A wire network of nine cells at flux 2/5 per square

· 1 2 · ·
· 3 2 4 5
3 3 6 7 ·
8 8 6 9 ·

Equal digits mark the unit squares of one cell, and thin wires follow the cells' outlines. With f = 2/5 flux quanta per square, bound the lowest eigenvalue λ of (−i d/ds − a)², where a is the vector potential along a wire and junctions are Kirchhoff. In a superconductor, λ sets the Little–Parks shift of Tc.

Bounds are rounded outwards (lower ones down, upper ones up). Percentages come from the printed bounds.

From the picture's lower left corner, the junctions are at A(2, 4), B(1, 3), C(2, 3), D(3, 3), E(4, 3), F(2, 2), G(3, 2), H(4, 2), I(0, 1), J(2, 1), K(3, 1), L(4, 1), M(2, 0), N(3, 0). A ring of length P whose flux is δ from an integer costs at least (2πδ/P)². Share out each wire's kinetic energy among rings:

cells enclosed | wires | P | flux | level | share | share×level ≥
5 | EH EH′ | 4 | 2/5 | π²/25 | 1/6 | 0.0657
7 | GH GK HL KL | 4 | 2/5 | π²/25 | 1/6 | 0.0657
8 | IJ IM JM | 6 | 4/5 | π²/225 | 1/3 | 0.0146
9 | KL KN LN | 4 | 2/5 | π²/25 | 1/6 | 0.0657
1, 3 | AB AC BI CF FJ IJ | 10 | 8/5 | 4π²/625 | 1/3 | 0.0210
4, 5 | DE DG EH′ GH | 6 | 4/5 | π²/225 | 1/6 | 0.0073
6, 8 | FG FJ GK IJ IM KN MN | 10 | 8/5 | 4π²/625 | 1/6 | 0.0105
1, 2, 4 | AB AD BC CF DE EH FG GH | 10 | 8/5 | 4π²/625 | 1/2 | 0.0315
1, 3, 8 | AB AC BI CF FJ IM JM | 12 | 12/5 | π²/225 | 1/6 | 0.0073
4, 6, 7 | DE DG EH FG FJ HL JM KL KN MN | 10 | 8/5 | 4π²/625 | 1/3 | 0.0210
2, 3, 6, 8 | AC AD BC BI DG GK IM KN MN | 14 | 18/5 | 4π²/1225 | 1/3 | 0.0107
2, 3, 6, 7, 9 | AC AD BC BI DG GH HL IJ JM LN MN | 16 | 18/5 | π²/400 | 1/6 | 0.0041

No wire's shares may exceed 1 in all, and each wire collects share×level from every ring through it. The phase θ is for later.

wire | cells beside it | ℓ | θ = 2πf∫x dy | share used | cost per probability
AB | 1 | 2 | −4π/5 | 1 | 0.0210 + 0.0315 + 0.0073 = 0.0598
AC | 1, 2 | 1 | −8π/5 | 1 | 0.0210 + 0.0073 + 0.0107 + 0.0041 = 0.0431
AD | 2 | 2 | −12π/5 | 1 | 0.0315 + 0.0107 + 0.0041 = 0.0463
BC | 1, 3 | 1 | 0 | 1 | 0.0315 + 0.0107 + 0.0041 = 0.0463
BI | 3 | 3 | −4π/5 | 1 | 0.0210 + 0.0073 + 0.0107 + 0.0041 = 0.0431
CF | 2, 3 | 1 | −8π/5 | 1 | 0.0210 + 0.0315 + 0.0073 = 0.0598
DE | 4 | 1 | 0 | 1 | 0.0073 + 0.0315 + 0.0210 = 0.0598
DG | 2, 4 | 1 | −12π/5 | 1 | 0.0073 + 0.0210 + 0.0107 + 0.0041 = 0.0431
EH | 4, 5 | 1 | −16π/5 | 1 | 0.0657 + 0.0315 + 0.0210 = 0.1182
EH′ | 5 | 3 | −4π | 1/3 | 0.0657 + 0.0073 = 0.0730
FG | 2, 6 | 1 | 0 | 1 | 0.0105 + 0.0315 + 0.0210 = 0.0630
FJ | 3, 6 | 1 | −8π/5 | 1 | 0.0210 + 0.0105 + 0.0073 + 0.0210 = 0.0598
GH | 4, 7 | 1 | 0 | 1 | 0.0657 + 0.0073 + 0.0315 + 0.0041 = 0.1086
GK | 6, 7 | 1 | −12π/5 | 2/3 | 0.0657 + 0.0105 + 0.0107 = 0.0869
HL | 7 | 1 | −16π/5 | 2/3 | 0.0657 + 0.0210 + 0.0041 = 0.0908
IJ | 3, 8 | 2 | 0 | 1 | 0.0146 + 0.0210 + 0.0105 + 0.0041 = 0.0502
IM | 8 | 3 | 0 | 1 | 0.0146 + 0.0105 + 0.0073 + 0.0107 = 0.0431
JM | 6, 8 | 1 | −8π/5 | 1 | 0.0146 + 0.0073 + 0.0210 + 0.0041 = 0.0470
KL | 7, 9 | 1 | 0 | 2/3 | 0.0657 + 0.0657 + 0.0210 = 0.1524
KN | 6, 9 | 1 | −12π/5 | 1 | 0.0657 + 0.0105 + 0.0210 + 0.0107 = 0.1079
LN | 9 | 2 | −16π/5 | 1/3 | 0.0657 + 0.0041 = 0.0698
MN | 6 | 1 | 0 | 1 | 0.0105 + 0.0210 + 0.0107 + 0.0041 = 0.0463

The cheapest wire bounds the whole, so λ ≥ 0.0431, set by AC, BI, DG and IM. From above, London's trial state has constant modulus. If its phase winds (0, 1, 1, 1, 0, 1, 0, 1, 0) times around the cells, its loop currents 2πj obey Kirchhoff's equations, with lengths as resistances and winding − flux as the source:

4j₁ − j₂ − j₃ = −2/5
−j₁ + 6j₂ − j₃ − j₄ − j₆ = 1 − 4/5
−j₁ − j₂ + 8j₃ − j₆ − 2j₈ = 1 − 6/5
−j₂ + 4j₄ − j₅ − j₇ = 1 − 2/5
−j₄ + 4j₅ = −2/5
−j₂ − j₃ + 6j₆ − j₇ − j₈ − j₉ = 1 − 4/5
−j₄ − j₆ + 4j₇ − j₉ = −2/5
−2j₃ − j₆ + 6j₈ = 1 − 4/5
−j₆ − j₇ + 4j₉ = −2/5

Thus j ≈ (−0.09904, 0.03127, −0.02744, 0.11423, −0.07144, −0.00011, −0.10291, 0.02417, −0.12576), and Σj×(right side) ≈ 0.24475. Times 4π², over the total length 32, this gives λ ≤ 0.3020. The windings (0, 1, 1, 0, 0, 1, 1, 1, 0) give the next-lowest value, 0.3080.

Solving on each wire gives an exact count. The levels below k² number Σ⌊kℓ/π⌋ plus the negative pivots of the Hermitian matrix with diagonal Σ cot kℓ and off-diagonals −Σexp(iθ)/sin kℓ.

Here every kℓ is below π, so only the pivots count.

k | pivots, A to N | count
0.3658 | 4.84, 3.77, 4.98, 5.71, 4.37, 6.23, 7.25, 6.77, 1.69, 3.45, 6.55, 4.24, 1.65, 0.0056 | 0
0.3659 | 4.84, 3.77, 4.98, 5.71, 4.36, 6.22, 7.24, 6.76, 1.69, 3.45, 6.54, 4.23, 1.64, −0.0051 | 1

The count gives 0.133809 ≤ λ ≤ 0.133883. The rings reach 32% of that upper bound, and London's exceeds it by 126%.

The three methods at this and other fields:

flux f | rings' bound, best shares | λ | London's bound | windings
1/16 | 0.0250 | 0.0533 to 0.0534 | 0.0573 | (0, 0, 0, 0, 0, 0, 0, 0, 0)
1/8 | 0.0608 | 0.124 to 0.125 | 0.145 | (0, 0, 1, 0, 0, 0, 0, 0, 0)
3/16 | 0.0731 | 0.155 to 0.156 | 0.205 | (0, 0, 1, 0, 0, 1, 0, 0, 0)
1/4 | 0.0629 | 0.172 to 0.173 | 0.247 | (0, 1, 1, 0, 0, 1, 0, 0, 0)
3/8 | 0.0627 | 0.140 to 0.141 | 0.296 | (0, 1, 1, 1, 0, 1, 0, 1, 0)
2/5 | 0.0444 | 0.133809 to 0.133883 | 0.302 | (0, 1, 1, 1, 0, 1, 0, 1, 0)
1/2 | 0.0695 | 0.125 to 0.126 | 0.332 | (0, 1, 2, 1, 0, 1, 0, 1, 1)